Three-index conditions on a few orbitals: doublet MnC at 2.2 Å, (11e, 10o)

The bond is stretched from 1.55 to 2.2 Å. H is the Coulomb Hamiltonian of 11 electrons in the 10 natural orbitals of a ²A₂ CASSCF/cc-pVDZ solution, with 10 inner orbitals (6 a₁, 2 b₁, 2 b₂) kept full. This finite model is defined by its integrals in double precision, and its lower bounds say nothing about the continuum.

Orbitals (C2v labels; main atomic weights):
1 (a₁): σ on C; C 2s 86%
2 (a₁): σ; Mn 3d 55%, C 2p 29%
3 (b₁), 4 (b₂): π; Mn 3d 56%, C 2p 43%
5 (a₁): σ; Mn 4s 64%, C 2p 20%
6 (a₁), 7 (a₂): Mn 3dδ
8 (b₁), 9 (b₂): π*; C 2p 54%, Mn 3d 43%
10 (a₁): σ*; Mn 3d 44%, C 2p 42%

The determinant Φ with occupations |2200221002⟩ and unpaired spins up lies at −1187.0788 hartree. E is H's lowest doublet eigenvalue, in millihartree (mEh) from there, and −E will be called the correlation energy. On which orbitals must T1 and T2′ be imposed to mend the DQG lower bound?

Energy bounds are rounded outwards (lower ones down, upper ones up). The gaps and percentages that follow come from the printed numbers.

⟨H⟩ is linear in the one- and two-electron density matrices (the moments), so its minimum under conditions that every state obeys is a lower bound, here certified in interval arithmetic. The minimizing moments are called the optimum. With annihilators a, occupations n = a†a and their total N, ⟨B†B⟩ ≥ 0 for any linear combination B of monomials aa (D), a†a† (Q) or a†a (G). For aaa (T1) or a†aa (T2), the three-electron terms cancel in ⟨B†B + BB†⟩ ≥ 0. T2′ is ⟨B†B + CC†⟩ ≥ 0, where C is of type a†aa and B adds single annihilators to it. The moments are averaged over the doublet (Ψ's below, too), and obey the sum rules ⟨S²⟩ = 3/4 and ⟨X(N − 11)⟩ = 0 for X = 1 or a†a.

Full CI (6,884 ²A₂ functions) gives a state Ψ with the leading weights |2222111000⟩ 0.119, |2212111100⟩ 0.065, |2221111010⟩ 0.065, |2211111110⟩ 0.063, |2122111001⟩ 0.058, |2112111101⟩ 0.055 and occupations 1.997, 1.301, 1.242, 1.242, 1.002, 1.000, 1.000, 0.759, 0.759, 0.700. Φ has little weight in it, so the correlation energy here includes a change of configuration. Ψ proves E ≤ −503.14 and is numerically exact, so a lower bound's gap to that is its own slack. DQG gives E ≥ −540.5 in 0.4 s, a gap of 37.36 mEh, or 7.4% of the correlation energy.

Restricted to k orbitals, T1 and T2′ are matrices with one row for each operator, or k(2k² − k + 1) spin-adapted rows. The DQG optimum, with (uncertified) occupations 1.981, 1.278, 1.304, 1.304, 1.201, 1.006, 1.006, 0.674, 0.674, 0.572, violates them by over 10⁻⁵ on 8 of the 45 pairs, 66 of the 120 triples and 197 of the 210 quadruples of orbitals. An eigenvalue is the least value of a condition's mean square over B with coefficients of norm 1. Each line below adds the conditions on one of the most violated sets to DQG, or on all sets of a size at once, as separate matrices.
orbitals | rows | lowest eigenvalue | E ≥ | DQG gap closed
{2,10} | 14 | −0.019 | −540.4 | 0.3%
{3,8} | 14 | −0.0030 | −540.5 | 0%
{3,8,10} | 48 | −0.031 | −540.2 | 0.8%
{4,9,10} | 48 | −0.031 | −540.2 | 0.8%
{2,5,10} | 48 | −0.024 | −540.1 | 1.1%
{2,3,5,8} | 116 | −0.056 | −540.2 | 0.8%
{2,4,5,9} | 116 | −0.056 | −540.2 | 0.8%
{2,4,9,10} | 116 | −0.051 | −539.7 | 2.1%
{2,3,8,10} | 116 | −0.051 | −539.7 | 2.1%
all pairs | 630 | – | −540.4 | 0.3%
all triples | 5760 | – | −538.9 | 4.3%

Now grow the best of those quadruples, 2 [σ], 4 [π], 9 [π*] and 10 [σ*], by adding each time the orbital that exposes the lowest eigenvalue. The DQG optimum violates T1 on the set. Take B₁ = a₁₀↓a₁₀↑a₂↑ and B₂ = a₁₀↑a₂↓a₂↑ (braces are anticommutators).
rounded mean of | Ψ | DQG
{B₁†, B₁} = n₂↑n₁₀↑n₁₀↓ + (1−n₂↑)(1−n₁₀↑)(1−n₁₀↓) = 1 − n₂↑ − n₁₀↑ − n₁₀↓ + n₂↑n₁₀↑ + n₂↑n₁₀↓ + n₁₀↑n₁₀↓ | 0.001 | 0.084
{B₂†, B₂} = n₂↑n₂↓n₁₀↑ + (1−n₂↑)(1−n₂↓)(1−n₁₀↑) | 0.001 | 0.021
{B₁†, B₂} = −[n₂↑n₁₀↑ − (1−n₂↑)(1−n₁₀↑)]a†₁₀↓a₂↓ = (1 − n₂↑ − n₁₀↑)a†₁₀↓a₂↓ | 0.000 | 0.064
In the last column the cross term's size exceeds the Cauchy–Schwarz limit √(0.084×0.021) = 0.042. For B = B₁ − B₂, ⟨B†B + BB†⟩ = 0.084 + 0.021 − 2×0.064 = −0.023, against 0.002 in Ψ.
The DQG optimum violates T2′ on the set. Take B₁ = a†₁₀↓a₉↓a₄↑ and B₂ = a†₁₀↓a₉↑a₄↓.
rounded mean of | Ψ | DQG
{B₁†, B₁} = n₄↑n₉↓(1−n₁₀↓) + (1−n₄↑)(1−n₉↓)n₁₀↓ = n₁₀↓ + n₄↑n₉↓ − n₄↑n₁₀↓ − n₉↓n₁₀↓ | 0.066 | 0.066
{B₂†, B₂} = n₄↓n₉↑(1−n₁₀↓) + (1−n₄↓)(1−n₉↑)n₁₀↓ | 0.054 | 0.005
{B₁†, B₂} = [(1−n₁₀↓) + n₁₀↓]a†₄↑a†₉↓a₉↑a₄↓ = a†₄↑a†₉↓a₉↑a₄↓ | 0.057 | 0.037
In the last column the cross term's size exceeds the Cauchy–Schwarz limit √(0.066×0.005) = 0.018. For B = B₁ − 2B₂, ⟨B†B + BB†⟩ = 0.066 + 4×0.005 − 4×0.037 = −0.062, against 0.054 in Ψ. With 116 rows on {2,4,9,10} (0.4 s), E ≥ −539.7: 2.1% of the DQG gap is closed.

Adding orbital 1, 3, 5, 6, 7 or 8 would expose an eigenvalue of −0.0073, −0.029, −0.052, −0.047, −0.016 or −0.025, so 5 [σ] is next. The previous optimum violates T1 on the enlarged set. Take B₁ = a₁₀↑a₂↓a₂↑ and B₂ = a₁₀↑a₅↓a₅↑.
rounded mean of | Ψ | optimum
{B₁†, B₁} = n₂↑n₂↓n₁₀↑ + (1−n₂↑)(1−n₂↓)(1−n₁₀↑) = 1 − n₂↑ − n₂↓ − n₁₀↑ + n₂↑n₂↓ + n₂↑n₁₀↑ + n₂↓n₁₀↑ | 0.001 | 0.045
{B₂†, B₂} = n₅↑n₅↓n₁₀↑ + (1−n₅↑)(1−n₅↓)(1−n₁₀↑) | 0.001 | 0.034
{B₁†, B₂} = [n₁₀↑ + (1−n₁₀↑)]a†₂↑a†₂↓a₅↓a₅↑ = a†₂↑a†₂↓a₅↓a₅↑ | 0.000 | −0.044
In the last column the cross term's size exceeds the Cauchy–Schwarz limit √(0.045×0.034) = 0.039. For B = B₁ + B₂, ⟨B†B + BB†⟩ = 0.045 + 0.034 − 2×0.044 = −0.009, against 0.002 in Ψ.
The previous optimum violates T2′ on the enlarged set. Take B₁ = a†₄↑a₅↑a₂↑, B₂ = a†₄↓a₅↑a₂↓, B₃ = a†₉↓a₁₀↓a₅↑ and B₄ = a†₉↑a₁₀↑a₅↑.
rounded mean of | Ψ | optimum
{B₁†, B₁} = n₂↑(1−n₄↑)n₅↑ + (1−n₂↑)n₄↑(1−n₅↑) = n₄↑ − n₂↑n₄↑ + n₂↑n₅↑ − n₄↑n₅↑ | 0.2400 | 0.2682
{B₂†, B₂} = n₂↓(1−n₄↓)n₅↑ + (1−n₂↓)n₄↓(1−n₅↑) | 0.2404 | 0.2494
{B₃†, B₃} = n₅↑(1−n₉↓)n₁₀↓ + (1−n₅↑)n₉↓(1−n₁₀↓) | 0.2413 | 0.2357
{B₄†, B₄} = n₅↑(1−n₉↑)n₁₀↑ + (1−n₅↑)n₉↑(1−n₁₀↑) | 0.2392 | 0.1871
{B₁†, B₂} = −[n₅↑ + (1−n₅↑)]a†₂↑a†₄↓a₄↑a₂↓ = −a†₂↑a†₄↓a₄↑a₂↓ | 0.0315 | 0.0422
{B₁†, B₃} = −[n₅↑ + (1−n₅↑)]a†₂↑a†₉↓a₁₀↓a₄↑ = −a†₂↑a†₉↓a₁₀↓a₄↑ | −0.1732 | −0.1566
{B₁†, B₄} = −[n₅↑ + (1−n₅↑)]a†₂↑a†₉↑a₁₀↑a₄↑ = −a†₂↑a†₉↑a₁₀↑a₄↑ | −0.0976 | −0.1221
{B₂†, B₃} = −[n₅↑ + (1−n₅↑)]a†₂↓a†₉↓a₁₀↓a₄↓ = −a†₂↓a†₉↓a₁₀↓a₄↓ | −0.0976 | −0.1221
{B₂†, B₄} = −[n₅↑ + (1−n₅↑)]a†₂↓a†₉↑a₁₀↑a₄↓ = −a†₂↓a†₉↑a₁₀↑a₄↓ | −0.1732 | −0.1566
{B₃†, B₄} = −[n₅↑ + (1−n₅↑)]a†₉↑a†₁₀↓a₁₀↑a₉↓ = −a†₉↑a†₁₀↓a₁₀↑a₉↓ | 0.0315 | 0.0428
For B = 3B₁ + 3B₂ + 3B₃ + 4B₄, the last column gives ⟨B†B + BB†⟩ = 9×0.2682 + 9×0.2494 + 9×0.2357 + 16×0.1871 + 18×0.0422 − 18×0.1566 − 24×0.1221 − 18×0.1221 − 24×0.1566 + 24×0.0428 = −0.1453, against 0.2719 in Ψ. With 230 rows on {2,4,5,9,10} (0.5 s), E ≥ −538.4: 5.6% of the DQG gap is closed.

Adding orbital 1, 3, 6, 7 or 8 would expose an eigenvalue of −0.015, −0.038, −0.066, −0.037 or −0.042, so 6 [Mn 3dδ] is next. The previous optimum violates T1 on the enlarged set. Take B₁ = a₆↓a₄↑a₂↑ and B₂ = a₉↑a₆↓a₆↑.
rounded mean of | Ψ | optimum
{B₁†, B₁} = n₂↑n₄↑n₆↓ + (1−n₂↑)(1−n₄↑)(1−n₆↓) = 1 − n₂↑ − n₄↑ − n₆↓ + n₂↑n₄↑ + n₂↑n₆↓ + n₄↑n₆↓ | 0.290 | 0.254
{B₂†, B₂} = n₆↑n₆↓n₉↑ + (1−n₆↑)(1−n₆↓)(1−n₉↑) | 0.000 | 0.003
{B₁†, B₂} = −[n₆↓ + (1−n₆↓)]a†₂↑a†₄↑a₉↑a₆↑ = −a†₂↑a†₄↑a₉↑a₆↑ | 0.001 | 0.052
For B = B₁ − 4B₂, the last column gives ⟨B†B + BB†⟩ = 0.254 + 16×0.003 − 8×0.052 = −0.114, against 0.282 in Ψ.
The previous optimum violates T2′ on the enlarged set. Take B₁ = a†₉↓a₆↑a₂↓ and B₂ = a†₄↓a₆↓a₆↑.
rounded mean of | Ψ | optimum
{B₁†, B₁} = n₂↓n₆↑(1−n₉↓) + (1−n₂↓)(1−n₆↑)n₉↓ = n₉↓ + n₂↓n₆↑ − n₂↓n₉↓ − n₆↑n₉↓ | 0.285 | 0.261
{B₂†, B₂} = (1−n₄↓)n₆↑n₆↓ + n₄↓(1−n₆↑)(1−n₆↓) | 0.000 | 0.004
{B₁†, B₂} = [n₆↑ + (1−n₆↑)]a†₂↓a†₄↓a₉↓a₆↓ = a†₂↓a†₄↓a₉↓a₆↓ | −0.001 | −0.052
For B = B₁ + 4B₂, the last column gives ⟨B†B + BB†⟩ = 0.261 + 16×0.004 − 8×0.052 = −0.091, against 0.277 in Ψ. With 402 rows on {2,4,5,6,9,10} (0.9 s), E ≥ −537.2: 8.8% of the DQG gap is closed.

Adding orbital 1, 3, 7 or 8 would expose an eigenvalue of −0.017, −0.053, −0.040 or −0.051, so 3 [π] is next. With 644 rows on {2,3,4,5,6,9,10} (1.1 s), E ≥ −535.3: 14% of the DQG gap is closed.

Adding orbital 1, 7 or 8 would expose an eigenvalue of −0.023, −0.12 or −0.10, so 7 [Mn 3dδ] is next. With 968 rows on {2,3,4,5,6,7,9,10} (2.0 s), E ≥ −530.1: 28% of the DQG gap is closed.

Adding orbital 1 or 8 would expose an eigenvalue of −0.026 or −0.13, so 8 [π*] is next. With 1,386 rows on {2,3,4,5,6,7,8,9,10} (5.0 s), E ≥ −516.62: 64% of the DQG gap is closed.

Orbital 1 [σ on C] comes last. With 1,910 rows on {1,2,3,4,5,6,7,8,9,10} (12 s), E ≥ −507.56: 88% of the DQG gap is closed, and 4.42 mEh (0.88% of the correlation energy) is left.

So 9 of the 10 orbitals, with 73% of the rows, bring 72% of what all 10 gain.